Casimir inequalities for the spin-½ Heisenberg orthogonal-dimer chain

Each cell n ∈ ℤ has spins aₙ, bₙ, cₙ and dₙ of length ½ (ħ = 1), and

H = Σₙ [2 (aₙ·bₙ + aₙ·cₙ + bₙ·dₙ + cₙ·dₙ) + bₙ·cₙ + dₙ·aₙ₊₁].

Bound the ground-state energy per cell, e, in exact rationals by adding angular momenta.

Bounds and percentage ranges are rounded outwards (lower ends down, upper ends up). The gap and percentages come from the printed bounds.

Averaged over n, let x = ⟨aₙ·bₙ + aₙ·cₙ + bₙ·dₙ + cₙ·dₙ⟩/4, y = ⟨bₙ·cₙ⟩ and z = ⟨dₙ·aₙ₊₁⟩, so that e = 8x + y + z. A block here is two groups of spins, with one coupling inside each and one between them. The pairs in a group of total length A add up to [A(A + 1) − Σs(s + 1)]/2, and groups of lengths A ≥ B have a scalar product in [−B(A + 1), AB]. A block's lowest level, averaged over its images under the lattice's symmetries, is a linear inequality on the means, and a linear program combines these.

Single bonds give x ≥ −3/4, y ≥ −3/4 and z ≥ −3/4, so e ≥ −6 − 3/4 − 3/4 = −15/2 = −7.5.

Blocks of three spins:
- a₁·(b₁ + c₁) ≥ −½×(1 + 1), so x ≥ −1/2 (the last optimum had −3/4).
- (a₁ + b₁ + c₁)² ≥ 3/4 (spin ½ or more) puts its three pairs' sum at or above (3/4 − 3×3/4)/2, so 2x + y ≥ −3/4 (was −9/4).
- d₁·(c₁ + a₂) ≥ −½×(1 + 1), so x + z ≥ −1 (was −3/2).
Then e = 5x + (2x + y) + (x + z) ≥ −5/2 − 3/4 − 1 = −17/4 = −4.25. An optimal point is x = −1/2, y = 1/4, z = −1/2.

Blocks of four spins:
- d₁·(b₁ + c₁ + a₂) ≥ −½×(3/2 + 1), so 2x + z ≥ −5/4 (was −3/2).
Then e = 4x + (2x + y) + (2x + z) ≥ −2 − 3/4 − 5/4 = −4. An optimal point is x = −1/2, y = 1/4, z = −1/4. Such blocks of five or six gain nothing in x, y and z alone.

All two-group blocks of up to six among seven consecutive spins (ordered a₁, b₁, c₁, d₁, a₂, …), with 11 unknowns, stay at −4.

From above, take products of blocks in which two groups at full length are coupled to their least total spin. The projection theorem gives the moments, and a bond between blocks has their product. Periods of 1 and 2 cells were searched.
- Single spins, repeated every two cells: point a₁, d₁, b₂, c₂ up and b₁, c₁, a₂, d₂ down. Then x = −1/4, y = 1/4 and z = −1/4, so e ≤ −2.
- Pairs, repeated every cell: couple a₁ with b₁ to a singlet, so that ⟨a₁·b₁⟩ = −3/4; likewise c₁ with d₁. Then x = (−2×3/4 + 2×0)/4 = −3/8, y = 0 and z = 0, so e ≤ −3.
- Up to five spins, repeated every cell: couple a₁ + d₁ (spin 1) with b₁ + c₁ (spin 1) to a singlet, so that, for example, ⟨a₁·b₁⟩ = −1/2. Then x = −1/2, y = 1/4 and z = 0, so e ≤ −15/4 = −3.75.

Numerically, weighted clusters of 13 spins certify e ≥ −3.79146 (0.4 s for the best cluster tried), and a matrix-product state of bond dimension 32 certifies e ≤ −3.79098 (0.9 s). The gap between the rational bounds −4 and −15/4 is 0.250, about 6.6% of |e| ≈ 3.79098. By the numerical bounds, the rational lower bound's own error is 83 to 84% of that gap.

The matrix-product state has x = −0.4944, y = 0.2500 and z = −0.0856 (uncertified). Its excess over −4 is the sum of each inequality's slack times its multiplier:

inequality | slack | multiplier | product
x ≥ −1/2 | 0.0056 | 4 | 0.0224
2x + y ≥ −3/4 | 0.0112 | 1 | 0.0112
2x + z ≥ −5/4 | 0.1756 | 1 | 0.1756

These products, from the rounded means, add up to 0.2092.

With coupling J on the y and z bonds, e = 8x + Jy + Jz. The inequalities above give:

J | optimal x, y, z | e ≥
0 to 2 | −1/2, 1/4, −1/4 | −4
2 to 4 | −1/4, −1/4, −3/4 | −2 − J
4 to 8 | 0, −3/4, −3/4 | −(3/2)J